Saturation field of competing exchange on the ruby lattice with centred squares, J = (1, 1, −1)

Spins 1/2 sit on the infinite ruby lattice with centred squares. Its 2D cell has nine sites (A1 to A6, B1 to B3), and A4(0,1) is A4 shifted by (0,1) cells. Each cell's 24 bonds form three symmetry classes:
class 1, J₁ = 1: A1–A3, A1–A5, A2–A4, A2–A6, A3–A5, A4–A6 (making triangles)
class 2, J₂ = 1: A1–A2, A1–A4(0,1), A2–A3(−1,0), A3–A6(0,1), A4–A5(−1,0), A5–A6 (making hexagons)
class 3, J₃ = −1: A1–B1, A1–B2, A2–B1, A2–B3(−1,0), A3–B2, A3–B3, A4–B2(0,−1), A4–B3(−1,0), A5–B1, A5–B3, A6–B1, A6–B2(0,−1) (spokes, making a connected net)
H = Σ J Sᵢ·Sⱼ − h Σ Sᶻᵢ counts each bond once, with ħ = 1. Bound h*, the least h at which the fully polarized state is a ground state.

Bounds are rounded outwards (lower ones down, upper ones up), and a tiny safety margin can shift even round values. Gaps come from the printed bounds.

Let p₁, p₂, p₃ average the singlet projector Π = 1/4 − S·S by class, and n average ν = 1/2 − Sᶻ. A cell's energy exceeds the polarized state's by −6p₁ − 6p₂ + 12p₃ + 9hn. Since 0 ≤ Πᵢⱼ ≤ νᵢ + νⱼ, and the antiferromagnetic couplings sum to 4 at A1 and 0 at B1, h* ≤ 4.

Give a magnon, or one flipped spin, the amplitudes u = −6, 9, −6, −6, 9, −6, 1, 0, 1 on A1, A2, A3, A4, A5, A6, B1, B2, B3, changing sign with each step along the second axis. A bond's Π is then (Δu)²/2, and by class Σ(Δu)² is 4 × 15² = 900, 2 × 12² + 4 × 15² = 1188 and 4 × 6² + 4 × 7² + 4 × 8² = 596. So h* ≥ (900 + 1188 − 596)/(2 × 308) = 373/154 > 2.422.

This optimized state lies below the polarized one for h under its entry, by interval arithmetic.
state | h* ≥
one magnon, with Bloch phases (120°, −120°) per cell | 2.499
A search for compact bound states of two, three or four magnons found none that beats one magnon.

Spread the coefficients of −6p₁ − 6p₂ + 12p₃ + 9hn over a cluster to make an operator W, perhaps with added terms whose weights cancel over equivalent places. If W ≥ 0, then summing its symmetry copies shows that no state lies below the polarized one, so h* ≤ h. Here is one of 12 clusters tried with tuned weights, the best trade-off of bound and simplicity in its size range:
I, A1 with two of its six neighbours and three further sites: A1, A3, A5, B3, A2(1,0), A4(1,0)
The table has the best h at which a search by Newton's method certified each, to 0.001, with the number of free weights in brackets.
cluster | sites | equal weights | tuned weights | added pair terms | added three-site terms | gap relative to 2.499 | seconds
I | 6 | 2.852 | 2.501 (5) | 2.501 (11) | 2.501 (21) | 0.080% | 0.7

At h = 2.51, number the sites of I from 1 to 6 and share out these weights evenly:
Π, class 1, total −6: −4 over 1–2, 1–3; −2 over 2–3; 0 over 5–6
Π, class 2, total −6: −6 over 2–5, 3–6
Π, class 3, total 12: 6 over 2–4, 3–4; 6 over 4–5, 4–6
ν, A sites, total 15.06: 3 over 1; 9.06 over 2, 3; 3 over 5, 6
ν, B sites, total 7.53: 7.53 over 4
With 1 to 6 flipped spins, W's lowest levels are 0.0075, 0.53, 2.3, 8.9, 15, 23. Interval Cholesky factorization proves W ≥ 0.0074 outside the polarized state, where it vanishes, so h* ≤ 2.51. The table's 2.501 comes from a separate certificate at that h, with the weights tuned to seven decimals.

The best upper bound is the table's entry for I with tuned weights, whose certificate isn't printed. So 2.499 ≤ h* ≤ 2.501. The two sides are only 0.002 apart.